Intermediate Hamiltonians for the Deutsch potential

In the continuum in three dimensions, H = −½∇² + V(r) in atomic units, with V(r) = −(1 − e^(−r))/r. Bound the lowest level E with ℓ = 0 and with ℓ = 1, by splitting off a solvable Coulomb Hamiltonian H₀ and projecting the rest on N functions. Errors, in brackets, are relative to the binding energy.

Bounds are rounded outwards (lower ones down, upper ones up), and the Sturmians' κ and Z in the safe direction. Errors come from the printed numbers.

Write H = H₀ + W with W > 0. By Cauchy–Schwarz, W ≥ Σ|i⟩(B⁻¹)ᵢⱼ⟨j| for any N functions, where Bᵢⱼ = ⟨i|1/W|j⟩. Bazley takes H₀'s lowest eigenstates, so the levels are bounded below by those of an N×N matrix, but capped at the first level of H₀ that is left out. Ritz's upper bound uses ⟨i|W|j⟩ in place of B⁻¹. Integrals and eigenvalues are enclosed in interval arithmetic, and errors are measured from the middle of a validated node count's interval. The tables give that matrix's lowest eigenvalue, the cap, and the resulting bounds.

For ℓ = 0, −0.25623177 < E < −0.25623176, and the next level is between −0.09003 and −0.09002. The base potential −1.05/r leaves W = 0.05/r + e^(−r)/r. H₀'s levels begin −0.55125, −441/3200 and −49/800, and its first two reduced radial functions are r e^(−21r/20) and (1 − 21r/40)r e^(−21r/40). In the first, ⟨1/W⟩ ≈ 7.96459, whose inverse 0.125556 replaces ⟨W⟩ = 205401/384400 ≈ 0.534342. For N = 2, with normalized functions, B ≈ [[7.96459, −9.25273], [−9.25273, 103.837]] and B⁻¹ ≈ [[0.140054, 0.0124800], [0.0124800, 0.0107425]].
N | matrix's lowest | cap | lower | Ritz | lower, next level
1 | −0.4257 | −441/3200 | −0.426 (66%) | −0.016 (94%) | −0.1379 (53%)
2 | −0.4117 | −49/800 | −0.412 (61%) | −0.205 (20%) | −0.1266 (41%)
3 | −0.4077 | −441/12800 | −0.408 (59%) | −0.211 (18%) | −0.1255 (39%)
4 | −0.4059 | −0.02205 | −0.406 (58%) | −0.213 (17%) | −0.1251 (39%)
6 | −0.4046 | −9/800 | −0.405 (58%) | −0.214 (16%) | −0.1248 (39%)

The deeper base −5/r, tuned for N = 6, has the levels −12.5, −25/8 and −25/18. In its lowest state, ⟨1/W⟩ ≈ 0.0641079, whose inverse 15.5987 replaces ⟨W⟩ = 2920/121 ≈ 24.1322. For N = 2, with normalized functions, B ≈ [[0.0641079, −0.0258113], [−0.0258113, 0.280951]] and B⁻¹ ≈ [[16.1979, 1.48812], [1.48812, 3.69605]].
N | matrix's lowest | cap | lower | Ritz | lower, next level
1 | 3.099 | −25/8 | −3.13 (1120%) | 11.7 (4670%) | −3.13 (3380%)
2 | −0.0240 | −25/18 | −1.39 (442%) | 0.170 (166%) | −1.39 (1440%)
3 | −0.25007 | −25/32 | −0.782 (205%) | −0.230 (10%) | −0.782 (769%)
4 | −0.26110 | −0.5 | −0.500 (95%) | −0.2530 (1.3%) | −0.500 (455%)
6 | −0.26118 | −25/98 | −0.2612 (1.9%) | −0.2532 (1.2%) | −0.256 (184%)
The cap sets the lower bound on E at N = 1, 2, 3 and 4.

Bound Coulomb states are not complete, but the Sturmians Sₙ, which are r e^(−κr) times Laguerre polynomials orthonormal in the weight 1/r, are. With a base −Z/r, they make H₀ + ½κ² diagonal, with entries κ(n + 1) − Z for n = 0, 1, …. Projecting W on Sₙ/r then proves E ≥ −½κ² if that diagonal plus B⁻¹ is positive, and no omitted entry is negative. Any Z ≥ 1 keeps W positive, and Z is taken about as large as the omitted entries allow. The Ritz column uses its own κ, at which −½κ² is its result. For N = 1, κ = 0.7176 and Z = 1.43 give the entries −0.7124 and 0.0052, and B⁻¹ ≈ 0.7124071 lifts the first to 7.1×10⁻⁶. For N = 2, κ = 0.715933 and Z = 2.1 give the entries −1.384067, −0.668134 and 0.047799. Then B ≈ [[0.708466763, −0.100247129], [−0.100247129, 0.781008412]], and the sum [[0.053541976, 0.18452576], [0.18452576, 0.63594693]] has determinant 9.9×10⁻⁸.
N | κ | Z | lower | Sturmian Ritz | time
1 | 0.7176 | 1.43 | −0.2575 (0.49%) | −0.225 (12%) | 30 ms
2 | 0.715933 | 2.1 | −0.256281 (0.019%) | −0.25539 (0.33%) | 80 ms
3 | 0.7158702 | 2.8 | −0.2562351 (0.0013%) | −0.256209 (0.0089%) | 0.1 s
4 | 0.7158673 | 3.5 | −0.2562330 (0.00048%) | −0.2562284 (0.0013%) | 0.2 s
From below, one Sturmian beats the best result with six bound states.

For ℓ = 1, −0.113340518 < E < −0.113340516, and the next level is between −0.05200 and −0.05199. With the base −1.05/r, H₀'s levels begin −441/3200, −49/800 and −441/12800, and its first two reduced radial functions are r²e^(−21r/40) and (1 − 7r/40)r²e^(−7r/20). In the first, ⟨1/W⟩ ≈ 78.8989, whose inverse 0.0126744 replaces ⟨W⟩ ≈ 0.0311914. For N = 2, with normalized functions, B ≈ [[78.8989, −39.8906], [−39.8906, 235.038]] and B⁻¹ ≈ [[0.0138641, 0.00235301], [0.00235301, 0.00465398]].
N | matrix's lowest | cap | lower | Ritz | lower, next level
1 | −0.1251 | −49/800 | −0.126 (11%) | −0.1066 (5.9%) | −0.0613 (18%)
2 | −0.12403 | −441/12800 | −0.125 (10%) | −0.1093 (3.6%) | −0.0566 (8.9%)
3 | −0.1236 | −0.02205 | −0.124 (9.4%) | −0.1099 (3.0%) | −0.0562 (8.1%)
4 | −0.1234 | −49/3200 | −0.124 (9.4%) | −0.1101 (2.9%) | −0.0561 (7.9%)
6 | −0.12328 | −441/51200 | −0.1233 (8.8%) | −0.1103 (2.7%) | −0.0560 (7.7%)

The deeper base −3.8/r, tuned for N = 6, has the levels −1.805, −361/450 and −0.45125. In its lowest state, ⟨1/W⟩ ≈ 0.432784, whose inverse 2.31062 replaces ⟨W⟩ = 100632911/33177600 ≈ 3.03316. For N = 2, with normalized functions, B ≈ [[0.432784, −0.170079], [−0.170079, 1.15764]] and B⁻¹ ≈ [[2.45221, 0.360275], [0.360275, 0.916758]].
N | matrix's lowest | cap | lower | Ritz | lower, next level
1 | 0.5056 | −361/450 | −0.803 (608%) | 1.23 (1190%) | −0.803 (1440%)
2 | −0.0672 | −0.45125 | −0.452 (299%) | −0.039 (66%) | −0.452 (769%)
3 | −0.11146 | −0.2888 | −0.289 (155%) | −0.1099 (3.0%) | −0.289 (456%)
4 | −0.1133844 | −361/1800 | −0.201 (77%) | −0.113247 (0.083%) | −0.201 (287%)
6 | −0.1133972 | −361/3200 | −0.113398 (0.051%) | −0.113281 (0.053%) | −0.1129 (117%)
The cap sets the lower bound on E at N = 1, 2, 3 and 4.

With Sturmians, the entries are κ(n + 2) − Z. For N = 1, κ = 0.47711 and Z = 1.43 give the entries −0.47578 and 0.00133, and B⁻¹ ≈ 0.475799 lifts the first to 0.000019. For N = 2, κ = 0.47627 and Z = 1.9 give the entries −0.94746, −0.47119 and 0.00508. Then B ≈ [[1.0524376, −0.056856220], [−0.056856220, 1.0417262]], and the sum [[0.0055250, 0.052013], [0.052013, 0.49159]] has determinant 0.000011.
N | κ | Z | lower | Sturmian Ritz | time
1 | 0.47711 | 1.43 | −0.11382 (0.42%) | −0.1114 (1.7%) | 50 ms
2 | 0.47627 | 1.9 | −0.113417 (0.067%) | −0.11288 (0.41%) | 0.1 s
3 | 0.47615 | 2.3 | −0.113360 (0.017%) | −0.11322 (0.11%) | 0.2 s
4 | 0.4761165 | 2.8 | −0.1133435 (0.0026%) | −0.113310 (0.027%) | 0.3 s
6 | 0.47611042 | 3.8 | −0.113340567 (0.000044%) | −0.1133391 (0.0013%) | 0.6 s
From below, three Sturmians beat the best result with six bound states.